Relaxation rate of a kinetically constrained three-state chain

In equilibrium the sites of an infinite chain independently hold 0, 1 or 2, with probabilities 1/2, 1/4 and 1/4. Site i is redrawn at rate 1 in the surroundings 0·0, 0·1, 1·1, 1·2, 2·0, 2·1 (the dot is site i), and is frozen otherwise. Bound the generator's gap Δ.

All bounds are rounded outwards (lower ones down, upper ones up). The percentage width comes from the printed bounds.

Minus the generator is H = Σhᵢ, where hᵢ = g(1 − average over site i), and the rate g depends on the context, which is written with a dot for that site. A site with 1 on its right is always mobile, so that string can spread to free any site, and only constants are invariant.

On 2 free sites (in parentheses) between fixed ones, the slowest blocks of H are
0(00,01,10,11,12,20,21)2 (and 1 more with this spectrum): [[2,0,−1,0,0,−1,0], [0,2,0,−1,0,0,−1], [−2,0,5,−1,−1,−1,0], [0,−2,−2,6,−1,0,−1], [0,0,−2,−1,3,0,0], [−2,0,−1,0,0,3,0], [0,−2,0,−1,0,0,3]]/4, characteristic polynomial x(x − 1)²(16x² − 32x + 13)(4x² − 8x + 1), eigenvalues 0, (2 − √3)/2, (4 − √3)/4, 1 (×2), (4 + √3)/4, …
1(01,02,10,11,12,21,22)2: [[2,0,0,−1,0,−1,0], [0,2,0,0,−1,0,−1], [0,0,2,−1,−1,0,0], [−2,0,−2,6,−1,−1,0], [0,−2,−2,−1,6,0,−1], [−2,0,0,−1,0,3,0], [0,−2,0,0,−1,0,3]]/4, characteristic polynomial x(x − 1)²(8x² − 16x + 5)(4x² − 8x + 1), eigenvalues 0, (2 − √3)/2, (4 − √6)/4, 1 (×2), (4 + √6)/4, …

Upper bounds. A test function Σₓe^(ikx)uₓ gives Δ ≤ f/S, its Dirichlet form over its variance, per site. Below, [w] is 1 where the string w occurs and 0 elsewhere. For u = [222] at k = 0, f sums probability × rate × |change|² over one direction of each move that contributes: 1(2→0)22 1/256 × 1/2 × 1; 1(2→1)22 1/256 × 1/4 × 1; 22(2→0)0 1/128 × 1/2 × 1; 22(2→0)1 1/256 × 1/2 × 1; 22(2→1)0 1/128 × 1/4 × 1; 22(2→1)1 1/256 × 1/4 × 1. S is the Fourier sum of the covariances at all distances. The best few distinct bounds from each length of string, with k the best multiple of π/2 or π/3 for each u:
u | mean | covariance at distance 0, 1, … | k | S | f | Δ ≤
[0] | 1/2 | 1/4 | 0 | 1/4 | 11/64 | 11/16
[12] | 1/16 | 15/256, −1/256 | 0 | 13/256 | 7/256 | 7/13
[22] | 1/16 | 15/256, 3/256 | 0 | 21/256 | 3/64 | 4/7
[120] | 1/32 | 31/1024, −1/1024, −1/1024 | π/2 | 33/1024 | 9/512 | 6/11
[222] | 1/64 | 63/4096, 15/4096, 3/4096 | 0 | 99/4096 | 3/256 | 16/33
Optimizing u on 1, 2, 3, 4, 5 sites (2, 6, 18, 54, 162 parameters, 0.1 s) gives Δ ≤ 11/16, 0.417, 0.285, 0.261, 0.251 at k = 0, 0, 0, 11π/48, π/4.

Lower bounds. Let εₘ be the least nonzero level of m consecutive terms with the worst fixed boundary. Terms more than 1 apart commute, so their products are ≥ 0, and ‖h‖ ≤ 1. Squaring the block and adding its translates, as Knabe did, then gives Δ ≥ (mεₘ − 1)/(m − 1), which no length below makes positive. More flexibly, a semidefinite program makes Σᵢⱼhᵢhⱼ/(m − |i − j|) − γΣhᵢ/m + Y⊗1 − 1⊗Y ≥ 0 on the block, where Y acts on the excited states of m − 1 terms, within each class of strings that they connect. Over all translates Y cancels and only distant products are missing, so H² ≥ γH and Δ ≥ γ.
m | largest matrix | εₘ ≥ | that boundary | unknowns in Y | γ | seconds
2 | 9 | 0.1339 | 0…2 | 18 | fails (≈ −0.37) | 0.03
3 | 27 | 0.0495 | 0…2 | 255 | fails (≈ −0.016) | 0.09
4 | 81 | 0.0346 | 0…2 | 2934 | 0.0140 | 7
5 | 243 | 0.0274 | 0…2 | – | not run | 0.2

What mattered at m = 4. Each version of that inequality is limited by a worst block state (uncertified), whose products at distance 0, 1, … add up to about the best γ, in units of its energy. With Y = 0 it has 6, 31, 46, 17% of its energy on successive terms (averaged over degenerate states), whereas Y forces equal shares.
version | % of its energy in the leading contexts | products by distance | γ
Y = 0 | 1·2: 62, 0·0: 14, 0·1: 8, 2·0: 7, the rest: 9 | 1.000, −1.339, 0.118, 0.0001 | none
no products beyond distance 1 | 1·2: 73, 0·1: 10, 1·1: 6, 2·1: 5, the rest: 6 | 1.000, −1.241 | none
full | 1·2: 80, 0·1: 7, 1·1: 4, 0·0: 4, the rest: 5 | 1.0000, −1.1625, 0.1751, 0.0014 | 0.0140

So 0.0140 ≤ Δ ≤ 0.251, a width of 94% of the upper bound.